Weighted cluster bounds for the Hubbard model on a chain with triangles and three sites per cell at n = 7/6

Spin-½ electrons move on an infinite one-dimensional lattice with sites A, B and C in each cell. Each cell's bonds, with the far end's cell offset in brackets, are of four types:
  α: A–B, B–A(1)
  β: A–C, C–A(1)
  γ: B–C
  δ: C–C(1)
Coordination numbers are 4 for A, 3 for B, and 5 for C.

  H = −Σ_bonds t T_ij + Σ_sites U d_i,

with T_ij = Σ_σ (c†_iσ c_jσ + h.c.), n_i = n_i↑ + n_i↓ and d_i = n_i↑ n_i↓. Here t = 1 and U = 12. There are n = 7/6 electrons per site, or 7/2 per cell, and e is the ground-state energy per site. How well do clusters of 2 to 8 sites, and stars, bound e from below?

Bounds are rounded outwards (lower ones down, upper ones up), and levels are rounded down unless marked “about”. Unless stated otherwise, gaps and percentages come from the printed numbers.

Single bonds. Sharing each site's terms equally among its bonds writes H − μ Σ n_i, with μ = 11.8, as a sum of two-site operators h.
  α, 2 per cell (1 = A, 2 = B): h = −T_12 + 3 d_1 + 4 d_2 − 2.95 n_1 − (59/15) n_2. With N = 0 to 4 electrons the lowest levels are 0, −4.5560, −7.8000, −7.8251 and −203/30.
  β, 2 per cell (1 = A, 2 = C): h = −T_12 + 3 d_1 + 2.4 d_2 − 2.95 n_1 − 2.36 n_2. The levels are 0, −3.6977, −6.3780, −6.2651 and −5.22.
  γ, 1 per cell (1 = B, 2 = C): h = −T_12 + 4 d_1 + 2.4 d_2 − (59/15) n_1 − 2.36 n_2. The levels are 0, −4.4191, −7.2820, −7.2401 and −464/75.
  δ, 1 per cell (1 = C, 2 = C): h = −T_12 + 2.4(d_1 + d_2) − 2.36(n_1 + n_2). The levels are 0, −3.36, −3.52 − 0.4√34 ≥ −5.8524, −5.68 and −4.64.
A cell has ⟨Σ n_i⟩ = 3.5, so e ≥ [2 × (−7.8251) + 2 × (−6.378) − 7.282 − 5.8524 + 11.8 × 3.5]/3 = −0.0802.

Stars. Give each site its own terms, with μ = 10, and half of each of its bonds. Its neighbours then enter through a single orbital 2, with hopping ½√(Σt²).
  A: Σt² = 4 × 1², so h = −T_12 + 12 d_1 − 10 n_1, with lowest levels 0, −5 − √26 ≥ −10.0991, −10.8787, −9 − √2 ≥ −10.4143 and −8 for N = 0 to 4.
  B: Σt² = 3 × 1², so h = −√0.75 T_12 + 12 d_1 − 10 n_1, with lowest levels 0, −5 − 0.5√103 ≥ −10.0745, −10.6966, −9 − 0.5√7 ≥ −10.3229 and −8 for N = 0 to 4.
  C: Σt² = 5 × 1², so h = −√1.25 T_12 + 12 d_1 − 10 n_1, with lowest levels 0, −5 − 0.5√105 ≥ −10.1235, −11.0469, −10.5 and −8 for N = 0 to 4.
So e ≥ [−10.8787 − 10.6966 − 11.0469 + 10 × 3.5]/3 = 0.7926.

Upper bounds come from trial states. Uncorrelated sites, filled at random so as to minimize just the on-site terms, have energy 2. A Hartree–Fock state in a doubled cell (local spins up to 0.48, a net spin of 0.25 per site, densities that differ by up to 0.18 on equivalent sites) gives e ≤ 1.3903. Matrix-product states of bond dimension 16, 40 and 100 give e ≤ 1.3181, 1.2995 and 1.2943. A gap is the distance from a lower bound to 1.2943, relative to the energy 2 − 1.2943 = 0.7057 gained over the uncorrelated sites.

Anderson's clusters. Averaging a ground state over the lattice's symmetries keeps its energy and gives equivalent terms equal means. So if a cluster operator h has the same total coefficient, for each type of term, as one cell of H − μ Σ n_i, then 3e − 3.5μ = ⟨h⟩, which is at least the lowest level λ of h over all sectors of particle number and Sᶻ. Each bound has its own best μ, and a cluster's means refer to a mixture of the lowest states of h with the right density. Several clusters (I, II, …) may share h, and then their λ add. In equal sharing, each of them counts once for every symmetric copy that it has per cell. The table gives the lower bound on e when each total is shared equally, and when the shares are optimized. Sites are named by position, so B1 is site B of cell 1.
row | sites | shape | bonds | largest sector | equal weights | optimized | gap | seconds
(a) | A0 B0 C0; C0 A1 C1 | triangle; triangle | 1α 1β 1γ; 2β 1δ | 9 | 0.8269 | 0.9517 | 49% | 0.1
(b) | B0 C0 A1 C1 | two triangles | 1α 2β 1γ 1δ | 36 | 0.9965 | 1.0098 | 40% | 0.1
(c) | B0 C0 A1 B1 C1 | three triangles | 2α 2β 2γ 1δ | 100 | 1.0715 | 1.0715 | 32% | <0.1
(d) | A0 B0 C0 A1 C1 | three triangles | 2α 3β 1γ 1δ | 100 | 1.0646 | 1.0949 | 28% | 0.2
(e) | A0 B0 C0 A1 B1 C1 | four triangles | 3α 3β 2γ 1δ | 400 | 1.0800 | 1.1228 | 24% | 0.7
(f) | C0 A1 B1 C1 A2 C2 | four triangles | 2α 4β 1γ 2δ | 400 | 1.1235 | 1.1517 | 20% | 0.4
(g) | A0 B0 C0 A1 B1 C1 A2 | five triangles | 4α 4β 2γ 1δ | 1225 | 1.1273 | 1.1507 | 20% | 1
(h) | B0 C0 A1 B1 C1 A2 C2 | five triangles | 3α 4β 2γ 2δ | 1225 | 1.1624 | 1.1986 | 14% | 3
(i) | B0 C0 A1 B1 C1 A2 B2 C2 | six triangles | 4α 4β 3γ 2δ | 4900 | 1.1868 | 1.2162 | 11% | 12
Optimized, (h) with 7 sites beats every equal-weight row.

Number the sites as listed, from 1. Row (a) has bonds α 12, β 13, γ 23 in I and β 12 23, δ 13 in II. Its optimized weights, at μ = 10.27, round to
  h on I = −2 T_12 − 0.98 T_13 − T_23 + 11.13 d_1 + 12 d_2 + 1.6 d_3 − 9.59 n_1 − 10.27 n_2 − 1.32 n_3.
  h on II = −1.02(T_12 + T_23)/2 − T_13 + 0.87 d_2 + 10.4(d_1 + d_3)/2 − 0.68 n_2 − 8.95(n_1 + n_3)/2.
With 0, 1, 2, … electrons the lowest levels are about 0.00, −12.14, −21.49, −22.659, −22.660, −21.27, −17.63 on I; 0.00, −5.58, −9.86, −10.436, −10.430, −9.72, −7.99 on II. The proved minima give e ≥ [−22.6601 − 10.4356 + 10.27 × 3.5]/3 ≥ 0.9497. A separate certificate, not shown, has less rounded coefficients, and its own minima over all particle numbers give 0.9517.

Row (e) has bonds α 12 24 45, β 13 34 46, γ 23 56, δ 36. Its optimized weights, at μ = 9.95, round to
  h = −0.75 T_12 − 0.84 T_24 − 0.41 T_45 − 0.33 T_13 − 0.92 T_34 − 0.75 T_46 − 0.7 T_23 − 0.3 T_56 − T_36 + 3.38 d_1 + 8.62 d_4 + 9.84 d_2 + 2.16 d_5 + 6.9 d_3 + 5.1 d_6 − 2.81 n_1 − 7.14 n_4 − 8.23 n_2 − 1.72 n_5 − 5.72 n_3 − 4.23 n_6.
The levels are about 0.00, −9.22, −17.15, −22.86, −26.68, −29.59, −31.38, −31.456, −31.10, −30.28, −28.72, −26.39, −23.70. The proved minimum gives e ≥ [−31.4565 + 9.95 × 3.5]/3 ≥ 1.1228.

Row (f) has bonds α 23 35, β 12 24 45 56, γ 34, δ 14 46. Its optimized weights, at μ = 10.19, round to
  h = −2(T_23 + T_35)/2 − 0.83(T_12 + T_56)/2 − 1.17(T_24 + T_45)/2 − T_34 − (T_14 + T_46)/2 + 12(d_2 + d_5)/2 + 12 d_3 + 3.78(d_1 + d_6)/2 + 8.22 d_4 − 10.19(n_2 + n_5)/2 − 10.19 n_3 − 3.22(n_1 + n_6)/2 − 6.97 n_4.
The levels are about 0.00, −10.92, −18.80, −23.75, −28.54, −30.37, −32.03, −32.210, −31.99, −31.41, −30.11, −28.13, −25.14. The proved minimum gives e ≥ [−32.2098 + 10.19 × 3.5]/3 ≥ 1.1517.

Row (h) has bonds α 13 34 46, β 23 35 56 67, γ 12 45, δ 25 57. In its certificate, at μ = 10.48, h is the sum over rows of the coefficient times the average of the operators.
operators | equal share | mean at equal shares (uncertified) | optimized coefficient, rounded
T_ij on α bonds, total −2:
  T_13 | 1/3 | 0.75 | −0.47
  T_34 | 1/3 | 0.64 | −0.82
  T_46 | 1/3 | 0.56 | −0.71
T_ij on β bonds, total −2:
  T_23 | 1/4 | 0.29 | −0.5
  T_35 | 1/4 | 0.35 | −0.67
  T_56 | 1/4 | 0.45 | −0.51
  T_67 | 1/4 | 0.59 | −0.32
T_ij on γ bonds, total −1:
  T_12 | 1/2 | 0.38 | −0.22
  T_45 | 1/2 | 0.49 | −0.78
T_ij on δ bonds, total −1:
  T_25 | 1/2 | 0.73 | −0.54
  T_57 | 1/2 | 0.51 | −0.46
d_i on A, total 12:
  d_3 | 1/2 | 0.20 | 7.84
  d_6 | 1/2 | 0.20 | 4.16
d_i on B, total 12:
  d_1 | 1/2 | 0.13 | 2.62
  d_4 | 1/2 | 0.24 | 9.38
d_i on C, total 12:
  d_2 | 1/3 | 0.15 | 2.43
  d_5 | 1/3 | 0.23 | 7.77
  d_7 | 1/3 | 0.15 | 1.8
n_i on A, total −10.48:
  n_3 | 1/2 | 1.17 | −6.8
  n_6 | 1/2 | 1.18 | −3.68
n_i on B, total −10.48:
  n_1 | 1/2 | 1.11 | −2.4
  n_4 | 1/2 | 1.23 | −8.08
n_i on C, total −10.48:
  n_2 | 1/3 | 1.13 | −2.13
  n_5 | 1/3 | 1.19 | −6.68
  n_7 | 1/3 | 1.13 | −1.67
The levels are about 0.00, −9.08, −16.83, −22.50, −26.32, −28.96, −31.04, −32.72, −33.085, −33.090, −32.75, −32.18, −31.10, −29.17, −26.88. The proved minimum gives e ≥ [−33.0898 + 10.48 × 3.5]/3 ≥ 1.1967. A separate certificate with less rounded coefficients gives 1.1986. Equal weights let ⟨T_67⟩ exceed ⟨T_23⟩ by 0.30, and the optimum brings both to about 0.39.

Reweighting (h) gains 0.0362, or 27% of its gap at equal weights. By the unrounded bounds of separate runs, reweighting only d_i gives 15% of that gain, only n_i gives 9% and only T_ij gives 8%. Reweighting all but d_i gives 19%, all but n_i gives 28% and all but T_ij gives 41%.

The gap 0.0957 of (h) splits among the terms of H by the difference of their uncertified means:
term | coefficient per site | mean in the bound | in the best trial state | part of the gap
T_ij on α bonds | −2/3 | 0.6150 | 0.5228 | 0.061
T_ij on β bonds | −2/3 | 0.3939 | 0.3796 | 0.010
T_ij on γ bonds | −1/3 | 0.3496 | 0.3505 | −0.0003
T_ij on δ bonds | −1/3 | 0.6585 | 0.4798 | 0.060
d_i on A | 4 | 0.1919 | 0.1855 | −0.026
d_i on B | 4 | 0.1685 | 0.1588 | −0.039
d_i on C | 4 | 0.1914 | 0.1989 | 0.030

Result: 1.2162 ≤ e ≤ 1.2943, a gap of 11%. The lower bound comes from row (i), by a separate certificate that is not shown. The best mean-field energy found, 1.3903, is too high by 0.0960 to 0.1741.